A particle in a polyiamond of 44 triangles

·· ▼A ▲B ·· ▲C ·· ▲D ·· ·· ·· ··
▼E ▲F ▼G ▲H ▼I ▲J ▼K ▲L ▼M ▲N ··
▲O ▼P ▲Q ▼R ▲S ▼T ▲U ▼V ▲W ▼X ▲Y
▼Z ▲a ▼b ▲c ▼d ▲e ▼f ▲g ▼h ▲i ▼j
·· ▼k ▲l ▼m ▲n ▼o ▲p ▼q ▲r ·· ··

These equilateral triangles of side 1 are joined along their common edges. Bound the lowest eigenvalue λ₁ of the continuum −∇² with hard walls. Then enclose the next levels.

Bounds are rounded outwards (lower ones down, upper ones up), and the tabulated levels μ are rounded down. Gaps and ratios come from the printed bounds.

The area is 11√3, so Faber–Krahn gives λ₁ ≥ 0.9535. Along the three lattice directions, chord lengths ℓ are at most (6, 5, 5) in S, T and d; (5, 5, 5) in J; (6, 5, 4) in R, U, c, e, f and g. Each chord costs at least π²/ℓ², |∇ψ|² is 2/3 of the three squared derivatives' sum, and no triangle, listed or not, has a smaller Σ1/ℓ² than the first, so λ₁ ≥ (2π²/3)(1/36 + 1/25 + 1/25) ≥ 0.7091.

Crouzeix–Raviart functions are linear on each triangle and match only at edge midpoints. Their lowest level μ obeys μu = 16u − 4s, where s sums u over the other edges of an edge's two triangles. By Collatz–Wielandt, the largest s/u for any positive u on the 55 inner edges bounds μ from below:

edge | u | s | s/u ≤
AB | 8 | 28 | 3.500
BG | 28 | 8 + 40 + 56 = 104 | 3.715
CI | 35 | 63 + 65 = 128 | 3.658
DK | 30 | 61 + 49 = 110 | 3.667
EF | 22 | 40 + 41 = 81 | 3.682
FG | 40 | 28 + 22 + 41 + 56 = 147 | 3.675
FP | 41 | 22 + 40 + 31 + 60 = 153 | 3.732
GH | 56 | 28 + 40 + 63 + 79 = 210 | 3.750
HI | 63 | 35 + 56 + 79 + 65 = 235 | 3.731
HR | 79 | 56 + 63 + 81 + 95 = 295 | 3.735
IJ | 65 | 35 + 63 + 61 + 85 = 244 | 3.754
JK | 61 | 30 + 65 + 85 + 49 = 229 | 3.755
JT | 85 | 65 + 61 + 99 + 94 = 319 | 3.753
KL | 49 | 30 + 61 + 33 + 60 = 184 | 3.756
LM | 33 | 49 + 60 + 15 = 124 | 3.758
LV | 60 | 49 + 33 + 81 + 62 = 225 | 3.750
MN | 15 | 33 + 20 = 53 | 3.534
NX | 20 | 15 + 41 + 19 = 75 | 3.750
OP | 31 | 41 + 15 + 60 = 116 | 3.742
OZ | 15 | 31 + 24 = 55 | 3.667
PQ | 60 | 41 + 31 + 81 + 70 = 223 | 3.717
QR | 81 | 79 + 60 + 70 + 95 = 304 | 3.754
Qb | 70 | 60 + 81 + 51 + 70 = 262 | 3.743
RS | 95 | 79 + 81 + 99 + 97 = 356 | 3.748
ST | 99 | 85 + 95 + 97 + 94 = 371 | 3.748
Sd | 97 | 95 + 99 + 83 + 87 = 364 | 3.753
TU | 94 | 85 + 99 + 81 + 88 = 353 | 3.756
UV | 81 | 60 + 94 + 88 + 62 = 304 | 3.754
Uf | 88 | 94 + 81 + 83 + 72 = 330 | 3.750
VW | 62 | 60 + 81 + 41 + 50 = 232 | 3.742
WX | 41 | 20 + 62 + 50 + 19 = 151 | 3.683
Wh | 50 | 62 + 41 + 53 + 31 = 187 | 3.740
XY | 19 | 20 + 41 + 8 = 69 | 3.632
Yj | 8 | 19 + 11 = 30 | 3.750
Za | 24 | 15 + 51 + 24 = 90 | 3.750
ab | 51 | 70 + 24 + 24 + 70 = 188 | 3.687
ak | 24 | 24 + 51 + 14 = 89 | 3.709
bc | 70 | 70 + 51 + 83 + 57 = 261 | 3.729
cd | 83 | 97 + 70 + 57 + 87 = 311 | 3.747
cm | 57 | 70 + 83 + 28 + 32 = 213 | 3.737
de | 87 | 97 + 83 + 83 + 64 = 327 | 3.759
ef | 83 | 88 + 87 + 64 + 72 = 311 | 3.747
eo | 64 | 87 + 83 + 35 + 34 = 239 | 3.735
fg | 72 | 88 + 83 + 53 + 46 = 270 | 3.750
gh | 53 | 50 + 72 + 46 + 31 = 199 | 3.755
gq | 46 | 72 + 53 + 27 + 20 = 172 | 3.740
hi | 31 | 50 + 53 + 11 = 114 | 3.678
ij | 11 | 8 + 31 = 39 | 3.546
kl | 14 | 24 + 28 = 52 | 3.715
lm | 28 | 57 + 14 + 32 = 103 | 3.679
mn | 32 | 57 + 28 + 35 = 120 | 3.750
no | 35 | 64 + 32 + 34 = 130 | 3.715
op | 34 | 64 + 35 + 27 = 126 | 3.706
pq | 27 | 46 + 34 + 20 = 100 | 3.704
qr | 20 | 46 + 27 = 73 | 3.650

So μ ≥ 16 − 4×109/29 = 28/29, from de. Liu's bound 1/λ₁ ≤ 1/μ + (0.1893h)² allows for what such functions miss on triangles of side h. With h = 1 it gives λ₁ ≥ 0.9332. From above, take a continuous piecewise linear ψ with these values on the lattice with h = 1/2, where dots lie on the wall:

     ·   ·   ·       ·       ·
       ·   0   ·   ·   ·   ·   ·
 ·   ·   ·   2   ·   3   ·   3   ·   ·   ·
   ·   2   5   7   8   9   8   7   5   3   ·
     ·   6  10  13  14  14  13  10   7   4   ·
   ·   5  10  15  17  18  17  15  11   7   3   ·
 ·   3   8  13  17  19  19  17  13   9   5   2   ·
   ·   5  10  14  17  17  16  13   8   4   2   ·
     ·   5   9  12  13  13  11   7   ·   ·   ·
       ·   3   5   7   7   6   5   2   ·
         ·   ·   ·   ·   ·   ·   ·   ·   ·

With Σψ² = 7263 and Σψψ′ = 20138 over neighbouring pairs, λ₁ ≤ 32(21789 − 20138)/(21789 + 20138) ≤ 1.261. On finer meshes, the same two methods give:

h | edges | μ | lower | upper | gap/upper | time
1/2 | 242 | 1.123 | 1.111 | 1.251 | 11% | 10 ms
1/4 | 1012 | 1.156 | 1.153 | 1.206 | 4.4% | 20 ms
1/8 | 4136 | 1.1699 | 1.169 | 1.190 | 1.8% | 60 ms
1/16 | 16720 | 1.1754 | 1.1752 | 1.1835 | 0.70% | 1.5 s (also bounding λ₂ to λ₉)

The finest mesh also proves λ₂ ≥ ρ = 2.38. For a normalized trial state u of energy Λ < ρ and a field σ with div σ = −Λu, let η² = ∫|σ − ∇u|². Lehmann–Goerisch gives 1/λ₁ ≤ 1/Λ + ρη²/(Λ²(ρ − Λ)).

degree | triangles | η² | lower | upper Λ | gap/upper | time
2 | 176 | 0.0155 | 1.160 | 1.191 | 2.6% | 20 ms
4 | 176 | 0.00402 | 1.1738 | 1.18183 | 0.68% | 40 ms
2 | 312, graded | 0.00203 | 1.1770 | 1.18111 | 0.35% | 20 ms
4 | 448, graded | 1.9×10⁻⁵ | 1.179313 | 1.179351 | 0.0032% | 90 ms

With λ₆ ≥ 6.39 and five trial states of degree 4, the matrix form of the same bound gives:

level | Liu, h = 1/16 | lower | upper | upper over λ₁'s
2 | 2.386 | 2.39234 | 2.39243 | 2.03
3 | 3.478 | 3.49323 | 3.49352 | 2.96
4 | 4.158 | 4.16586 | 4.16599 | 3.53
5 | 5.059 | 5.08168 | 5.08255 | 4.31